Three electrons in a harmonic trap with a barrier, in one dimension

Three electrons (ħ = m = 1) move in the continuum on the whole line, in the potential v(x) = 0.5x² + exp(−(x − 0.5)²/0.25). They have the softened Coulomb repulsion w(r) = 0.5/√(r² + 0.25). E is the lowest doublet, and E′ the lowest quartet.

Bounds, including those on v, orbital energies and Onsager's cost, are rounded outwards (lower ones down, upper ones up). Gaps and the percentage recovered come from the printed numbers.

Cutting the line at ±5 with Neumann conditions can only lower E, and v ≥ 12.500 outside. With one, two or three electrons out there, their repulsion dropped and the rest bounded as below, the energy is at least 2.182 + 12.500 = 14.682, 0.798 + 2 × 12.500 = 25.798 or 3 × 12.500 = 37.500. So a lower bound for |x| < 5 holds on the whole line, up to 14.682.

Inside the cuts, orbitals 1 to 4 have energies of at least 0.798, 1.714, 2.602, 3.640. Dropping w gives E ≥ 2 × 0.798 + 1.714 = 3.310.

Onsager: w is positive definite, so the three electrons with countercharges 0.9, 1 and 0.8 at −1, −0.25 and 1.25 have energy ≥ 0, self-terms included. In place of their repulsion, v gains 0.9w(|x + 1|) + w(|x + 0.25|) + 0.8w(|x − 1.25|), at a cost of ½(3 + 0.9² + 1² + 0.8²)w(0) + 0.9w(0.75) + 0.8w(1.5) + 0.72w(2.25) ≤ 3.634. The new levels inside the cuts give E ≥ 2 × 2.310 + 2.942 − 3.634 = 3.928, recovering 47% of w's effect (about 1.32).

A preliminary trial state gives E ≤ 4.63. Bazley's inequality w ≥ P[P(w + c)⁻¹P]⁻¹P − c holds for any projection P and shift c > 0. If P keeps the orbital products with energy under the cutoff 4.63 + 3c, all others stay at or above 4.63, and a finite matrix gives the bound. Projected singly, the pairs in the orbitals (1,1,2), even or odd under exchange, would trade means for harmonic means:
pair | number | ⟨w⟩ | 1/⟨1/(w + 0.15)⟩ − 0.15
(1,1) even | 1 | 0.614 | 0.527
(1,2) odd | 1.5 | 0.437 − 0.115 ≈ 0.322 | 0.289
(1,2) even | 0.5 | 0.437 + 0.115 ≈ 0.552 | 0.457
First order is about 3.310 + 0.614 + 1.5 × 0.322 + 0.5 × 0.552 ≈ 4.683. The cutoff 5.08 keeps three doublets and gives 4.514. The best trial state's main configurations in the first eight orbitals have these uncertified weights.
orbitals | energy | in that matrix's lowest state | in the best trial state
(1,1,2) | 2 × 0.798 + 1.714 = 3.310 | 0.9931 | 0.9688
(1,2,3) | 0.798 + 1.714 + 2.602 = 5.114 | left out | 0.0147
(1,1,3) | 2 × 0.798 + 2.602 = 4.198 | 0.0069 | 0.0077
(1,1,4) | 2 × 0.798 + 3.640 = 5.236 | left out | 0.0066
(2,3,3) | 1.714 + 2 × 2.602 = 6.918 | left out | 0.0005
(1,2,4) | 0.798 + 1.714 + 3.640 = 6.152 | left out | 0.0003
all others | – | under 0.0005 | 0.0014

Rayleigh–Ritz with walls at ±5 gives upper bounds, and gaps are relative to w's effect, 1.32.
c | cutoff | Neumann states | lower | upper | gap | time
0.15 | 5.08 | 3 | 4.51 | 4.68 | 13% | 50 ms
0.7 | 6.73 | 11 | 4.605 | 4.636 | 2.3% | 60 ms
1.5 | 9.13 | 38 | 4.6243 | 4.6300 | 0.43% | 70 ms
3 | 13.63 | 120 | 4.6277 | 4.6292 | 0.11% | 90 ms
7 | 25.63 | 858 | 4.62871 | 4.62882 | 0.0083% | 0.49 s
So 4.62871 ≤ E ≤ 4.62882. The trial state has ⟨Σw⟩ ≈ 1.26 and largest natural occupations 1.993, 1.000, 0.006, 0.001.

The same method encloses the other state.
state | bound without w (inside the cuts) | main orbitals and weight | lower | upper | minus E
lowest quartet | 5.114 | (1,2,3), 99% | 6.043351 | 6.043370 | [1.414531, 1.414660]

Other repulsions give:
w | E | E′ − E
0.05/√(r² + 0.25) | [3.44830, 3.44832] | [1.76216, 1.76220]
0.125/√(r² + 0.25) | [3.65125, 3.65130] | [1.70028, 1.70035]
0.25/√(r² + 0.25) | [3.98387, 3.98399] | [1.60069, 1.60084]
0.75/√(r² + 0.25) | [5.24701, 5.24757] | [1.24462, 1.24530]